Two bosons in a one-dimensional trap with a point barrier

Two identical bosons A of mass 1 move on a continuous line, each in a harmonic trap with ħ = ω = 1, at whose centre sits a fixed point barrier B. Pairs repel by gδ(x − x′), with g(AA) = 10 and g(AB) = 1. E is the lowest level of even parity.

Bounds are rounded outwards (lower ones down, upper ones up). Gaps come from the printed numbers.

In mass-scaled coordinates this is a plane oscillator, where a pair of reduced mass μ makes a δ line of strength γ = g√μ: 10√(1/2) = 7.0711 for AA and 1√1 = 1.0000 for AB. Each ordering fills a wedge of angle φ, with cos²φ = (1/2) × 1/1² = 1/2 (45.00°) for AAB and φ = 90° for ABA. Free levels are 1, 3, 3, 5, 5, 5, 7, 7, …, and hard cores on all three pairs give 1 + 180°/90.00° in ABA, so 1 ≤ E ≤ 3.

In the free state with (0, 0) quanta along and across AA, √π V = 7.0711 + 2 × 1.0000 ≈ 9.071, so first order estimates 1 + 9.071/√π = 6.118, beyond even the hard-core value.

Weinstein weakens each line by letting it act on only n Hermite modes. With G their free resolvent, each negative eigenvalue of 1/γ + G(ε) is a level lifted above ε. Take ε = 2.15 and the mode exp(−x²/2), which leaves 1.65 for the motion across. On one line G = Γ(−0.575)/2Γ(−0.075) = 0.12960. Between lines √π G = Σⱼ C(2j, j) 4⁻ʲ cos²ʲφ/(2j + 1 − ε):
AA and AB: −1/1.15 + (1/4)/0.85 + (3/32)/2.85 + (5/128)/4.85 + (35/2048)/6.85 + …, so the whole series gives G = −0.29936
AB and the other AB: −1/1.15, so G = −0.49060.
On AA and the normalized sum of the AB modes (whose coupling to AA gains √2), 1/γ + G = [[0.14142 + 0.12960, −0.42336], [−0.42336, 1.00000 + 0.12960 − 0.49060]], with eigenvalues −0.0066 and 0.917. Of one free level under 2.15, none can stay, so E ≥ 2.15. At 2.2, [[0.314, −0.379], [−0.379, 0.703]] lifts zero of one, too few.

Rayleigh–Ritz with polynomials in each wedge's polar coordinates gives upper bounds. Gaps are relative to the shift from 1, about 1.32.
n | trial functions | lower | upper | gap | time
1 | 6 | 2.15 | 2.35 | 15% | 50 ms
2 | 15 | 2.299 | 2.318 | 1.4% | 50 ms
4 | 45 | 2.3136 | 2.3172 | 0.27% | 60 ms
8 | 91 | 2.31616 | 2.31710 | 0.071% | 90 ms
16 | 191 | 2.31681 | 2.31710 | 0.022% | 0.24 s
32 | 305 | 2.317002 | 2.317096 | 0.0071% | 0.67 s
So 2.317002 ≤ E ≤ 2.317096. Eight modes give 1.785 without AA (whose trial ⟨V⟩ is 0.069) and 1.850 without AB (whose trial ⟨V⟩ is 0.313).

The same methods enclose the other low levels of this symmetry.
level | free | bounds (lower at n = 8) | all cores hard
second | 3 | [4.01210, 4.01252] | 1 + 180°/45.00° ≈ 5.000 in AAB
third | 3 | [4.2662, 4.2684] | 3 + 180°/90.00° ≈ 5.000 in ABA
fourth | 5 | [5.93698, 5.93796] | 3 + 180°/45.00° ≈ 7.000 in AAB
fifth | 5 | [6.11742, 6.11764] | 5 + 180°/90.00° ≈ 7.000 in ABA
sixth | 5 | [6.2261, 6.2299] | 1 + 540°/90.00° ≈ 7.000 in ABA

Scaling all couplings:
g(AA), g(AB) | lower at n = 16 | upper
1, 0.1 | 1.402919 | 1.402932
5, 0.5 | 2.03919 | 2.03938
20, 2 | 2.56213 | 2.56246
100, 10 | 2.89142 | 2.89164